Three bosons on a ring with a barrier

Three bosons (ħ = m = 1) move in the continuum on a ring of circumference 6, with −3 ≤ x ≤ 3, in the potential v(x) = 0.2χ[−0.25, 0.25], where χ is 1 on its interval and 0 elsewhere. They have the Gaussian repulsion w(r) = 2 exp(−4r²) along the chord r = (6/π)|sin(πΔx/6)|. E is the lowest level without flux. What does a flux Φ of half a quantum do?

Bounds, including those on one-particle levels, are rounded outwards (lower ones down, upper ones up). Tabulated gaps come from the printed numbers.

The lowest one-particle levels are:
Φ | orbital | free wavenumber | energy to first order in v | certified at least
0 | 1 | 0 | 0 + 0.017 | 0.015
0 | 2, 3 | ±(1/3)π | 0.548 + 0.017 ± 0.016 | 0.549, 0.580
0 | 4, 5 | ±(2/3)π | 2.193 + 0.017 ± 0.014 | 2.196, 2.224
½ | 1, 2 | ±(1/6)π | 0.137 + 0.017 ± 0.016 | 0.137, 0.168
Dropping w gives E ≥ 3 × 0.015 = 0.045.

A preliminary trial state gives E ≤ 0.66. Bazley's inequality w ≥ P[P(w + c)⁻¹P]⁻¹P − c holds for any projection P and shift c > 0. If P keeps the orbital products with energy under the cutoff 0.66 + 3c, all others stay at or above 0.66, and a finite matrix gives the bound. Projected singly, the pairs in the orbitals (1,1,1), even or odd under exchange, would trade means for harmonic means:
pair | number | ⟨w⟩ | 1/⟨1/(w + 0.15)⟩ − 0.15
(1,1) even | 3 | 0.303 | 0.054
First order is about 0.045 + 3 × 0.303 ≈ 0.954. The cutoff 1.11 keeps three states and gives 0.207. The best trial state's main configurations in the first eight orbitals have these uncertified weights.
orbitals | energy | in that matrix's lowest state | in the best trial state
(1,1,1) | 3 × 0.015 = 0.045 | 0.9990 | 0.8778
(1,2,2) | 0.015 + 2 × 0.549 = 1.113 | left out | 0.0544
(1,3,3) | 0.015 + 2 × 0.580 = 1.175 | left out | 0.0488
(2,3,4) | 0.549 + 0.580 + 2.196 = 3.325 | left out | 0.0041
(1,4,4) | 0.015 + 2 × 2.196 = 4.407 | left out | 0.0034
(1,5,5) | 0.015 + 2 × 2.224 = 4.463 | left out | 0.0033
(1,1,3) | 2 × 0.015 + 0.580 = 0.610 | 0.0010 | 0.0032
all others | – | under 0.0005 | 0.0050

Rayleigh–Ritz gives upper bounds, and gaps are relative to w's effect, 0.611.
c | cutoff | states | lower | upper | gap | time
0.15 | 1.11 | 3 | 0.20 | 0.95 | 123% | 40 ms
0.7 | 2.76 | 12 | 0.50 | 0.73 | 38% | 40 ms
2 | 6.66 | 46 | 0.628 | 0.666 | 6.2% | 50 ms
5 | 15.66 | 138 | 0.6533 | 0.6573 | 0.65% | 60 ms
10 | 30.66 | 356 | 0.656062 | 0.656152 | 0.015% | 0.12 s
20 | 60.66 | 952 | 0.6561251 | 0.6561268 | 0.00028% | 0.80 s
At the fixed cutoff 30.66, c = 0.5 gives 0.655038, c = 5 gives 0.655981, c = 10 gives 0.656062 and c = 11 gives only the omitted states' 30.66 − 3 × 11 = −2.34. Altogether 0.6561251 ≤ E ≤ 0.6561268. Even without w, the enclosures of the orbital energies would leave a gap of 1.2×10⁻⁶.

The same method encloses the other state.
state | bound without w | main orbitals and weight | lower | upper | minus E
lowest level at Φ = ½ | 0.411 | (1,2,2), 60% | 1.0602950 | 1.0602965 | [0.4041682, 0.4041714]
The flux raises the ground state by between 0.4041682 and 0.4041714.

Other repulsions give:
w | ground state at Φ = 0 | at Φ = ½ | shift
0.2 exp(−4r²) | [0.13203, 0.13204] | [0.52590, 0.52591] | [0.39386, 0.39388]
0.5 exp(−4r²) | [0.24585, 0.24586] | [0.64954, 0.64956] | [0.40368, 0.40371]
exp(−4r²) | [0.40631, 0.40633] | [0.81196, 0.81198] | [0.40563, 0.40567]
3 exp(−4r²) | [0.84450, 0.84451] | [1.24647, 1.24649] | [0.40196, 0.40199]